A local energy with a node for an inverse-square-plus-quartic potential in three dimensions

(a) A particle in three dimensions has H = −∇² + V with V = r⁴ + 6/r² (ħ²/2m = 1). E₀ < E₁ < … are its levels among radial states. Bound the excited level E₁.
(b) A particle in three dimensions has H = −∇² + V with V = r⁴ + 14/r² (ħ²/2m = 1). E₀ < E₁ < … are its levels with angular momentum ℓ = 2. Bound the excited level E₁.

Bounds are rounded outwards (lower ones down, upper ones up). Gaps and percentages come from the rounded numbers as printed.

(a) Here ∇²ψ = ψ″ + 2ψ′/r, with weight r².

Let ξ = P exp(−∫W dr) have one node. States that vanish at ξ's node form a subspace of codimension one, on which Barta's argument works on each side, so E₁ ≥ inf U with U = Hξ/ξ = V + div W − W² + (2WP′ − ∇²P)/P and div W = W′ + 2W/r. W is chosen to cancel the pole, and primes mean d/dr.

Take P = r² − 1 and W = 3r/2. Then
  2WP′ − ∇²P = 6r² − 6 = 6(r² − 1)
  V + div W − W² = r⁴ − 9r²/4 + 9/2 + 6/r²
  U = r⁴ − 9r²/4 + 21/2 + 6/r²
  r²(U − 25/2) = r⁶ − 9r⁴/4 − 2r² + 6 = (r² − 2)²(r² + 3/2) + r⁴/4 ≥ 0
so E₁ ≥ 25/2 = 12.5.

Take P = r² − 3/2 and W = 9r/4 − 15/(8r). Then
  2WP′ − ∇²P = 9r² − 27/2 = 9(r² − 3/2)
  V + div W − W² = r⁴ − 81r²/16 + 243/16 + 39/(64r²)
  U = r⁴ − 81r²/16 + 387/16 + 39/(64r²)
  r²(U − 18) = r⁶ − 81r⁴/16 + 99r²/16 + 39/64 = r²(r² − 31/12)² + (5/48)(r² − 7/3)² + 73/1728 ≥ 0
so E₁ ≥ 18.

Upper bound. The eigenvalues of H on any two-dimensional subspace, its Ritz values, lie above E₀ and E₁ in turn. Take φ = r^(5/2) e^(−5r²/4) and the orthogonal χ = (r² − 8/5)φ. Matrix elements are taken as (g, Hh) = ∫(g′h′ + Vgh). Averaging over the normalized φ², ⟨rⁿ⁺²⟩/⟨rⁿ⟩ = (n + 8)/5, so ⟨1/r²⟩ = 5/6, ⟨r²⟩ = 8/5, ⟨r⁴⟩ = 16/5, ⟨r⁶⟩ = 192/25 and ⟨r⁸⟩ = 2688/125. Then
  (φ, Hφ) = ⟨r⁴ + 25r²/4 − 25/2 + 49/(4r²)⟩ = 16/5 + 10 − 25/2 + 245/24 = 1309/120
  (φ, Hχ) = ⟨r⁶ + 93r⁴/20 − 55r²/2 + 149/4 − 98/(5r²)⟩ = 192/25 + 372/25 − 44 + 149/4 − 49/3 = −157/300
  (χ, Hχ) = ⟨r⁸ + 61r⁶/20 − 1997r⁴/50 + 393r²/4 − 436/5 + 784/(25r²)⟩ = 2688/125 + 2928/125 − 15976/125 + 786/5 − 436/5 + 392/15 = 994/75
  ‖χ‖² = ⟨r⁴ − 16r²/5 + 64/25⟩ = 16/5 − 128/25 + 64/25 = 16/25
The Ritz values solve (E − 1309/120)(E − 497/24) = 24649/57600, so E₀ ≤ 1897/120 − √((49/10)² + 24649/57600) < 10.87 and E₁ ≤ 1897/120 + √((49/10)² + 24649/57600) < 20.76.

So 18.00 ≤ E₁ ≤ 20.76, a gap of 28% of the spacing E₁ − E₀ (9.80). Numerically (uncertified) E₁ ≈ 20.643. On the same scale the lower bounds 12.50 and 18.00 miss it by 83% and 27%, and the upper by 1.2%.

(b) Writing ψ = r²Yf(r), with Y a spherical harmonic, makes f a radial function in 7 dimensions, with ∇²f = f″ + 6f′/r and weight r⁶.

States that vanish at ξ's node form a subspace of codimension one, on which Barta's argument works on each side, so E₁ ≥ inf U with U = Hξ/ξ = V + div W − W² + (2WP′ − ∇²P)/P and div W = W′ + 6W/r.

Take P = r² − 2 and W = 7r/4. Then
  2WP′ − ∇²P = 7r² − 14 = 7(r² − 2)
  V + div W − W² = r⁴ − 49r²/16 + 49/4 + 14/r²
  U = r⁴ − 49r²/16 + 77/4 + 14/r²
  r²(U − 187/8) = r⁶ − 49r⁴/16 − 33r²/8 + 14 = (r² − 5/2)²(r² + 5/4) + (11/16)(r² − 3)² ≥ 0
so E₁ ≥ 187/8 > 23.37.

Take P = r² − 7/3 and W = 7r/3 − 35/(18r). Then
  2WP′ − ∇²P = 28r²/3 − 196/9 = (28/3)(r² − 7/3)
  V + div W − W² = r⁴ − 49r²/9 + 686/27 + 161/(324r²)
  U = r⁴ − 49r²/9 + 938/27 + 161/(324r²)
  r²(U − 55/2) = r⁶ − 49r⁴/9 + 391r²/54 + 161/324 = r²(r² − 11/4)² + (1/18)(r² − 139/48)² + 143/4608 ≥ 0
so E₁ ≥ 55/2 = 27.5.

Upper bound. Take φ = r³ e^(−3r²/2) and the orthogonal χ = (r² − 13/6)φ. Averaging over the normalized φ², ⟨rⁿ⁺²⟩/⟨rⁿ⟩ = (n + 13)/6, so ⟨1/r²⟩ = 6/11, ⟨r²⟩ = 13/6, ⟨r⁴⟩ = 65/12, ⟨r⁶⟩ = 1105/72 and ⟨r⁸⟩ = 20995/432. Then
  (φ, Hφ) = ⟨r⁴ + 9r² − 18 + 23/r²⟩ = 65/12 + 39/2 − 18 + 138/11 = 2569/132
  (φ, Hχ) = ⟨r⁶ + 41r⁴/6 − 87r²/2 + 68 − 299/(6r²)⟩ = 1105/72 + 2665/72 − 377/4 + 68 − 299/11 = −106/99
  (χ, Hχ) = ⟨r⁸ + 14r⁶/3 − 2315r⁴/36 + 741r²/4 − 1261/6 + 3887/(36r²)⟩ = 20995/432 + 7735/108 − 150475/432 + 3211/8 − 1261/6 + 3887/66 = 52273/2376
  ‖χ‖² = ⟨r⁴ − 13r²/3 + 169/36⟩ = 65/12 − 169/18 + 169/36 = 13/18
The Ritz values solve (E − 2569/132)(E − 4021/132) = 22472/14157, so E₀ ≤ 3295/132 − √((11/2)² + 22472/14157) < 19.32 and E₁ ≤ 3295/132 + √((11/2)² + 22472/14157) < 30.61.

So 27.50 ≤ E₁ ≤ 30.61, a gap of 28% of the spacing E₁ − E₀ (11.2). Numerically (uncertified) E₁ ≈ 30.506. On the same scale the lower bounds 23.37 and 27.50 miss it by 64% and 27%, and the upper by 0.93%.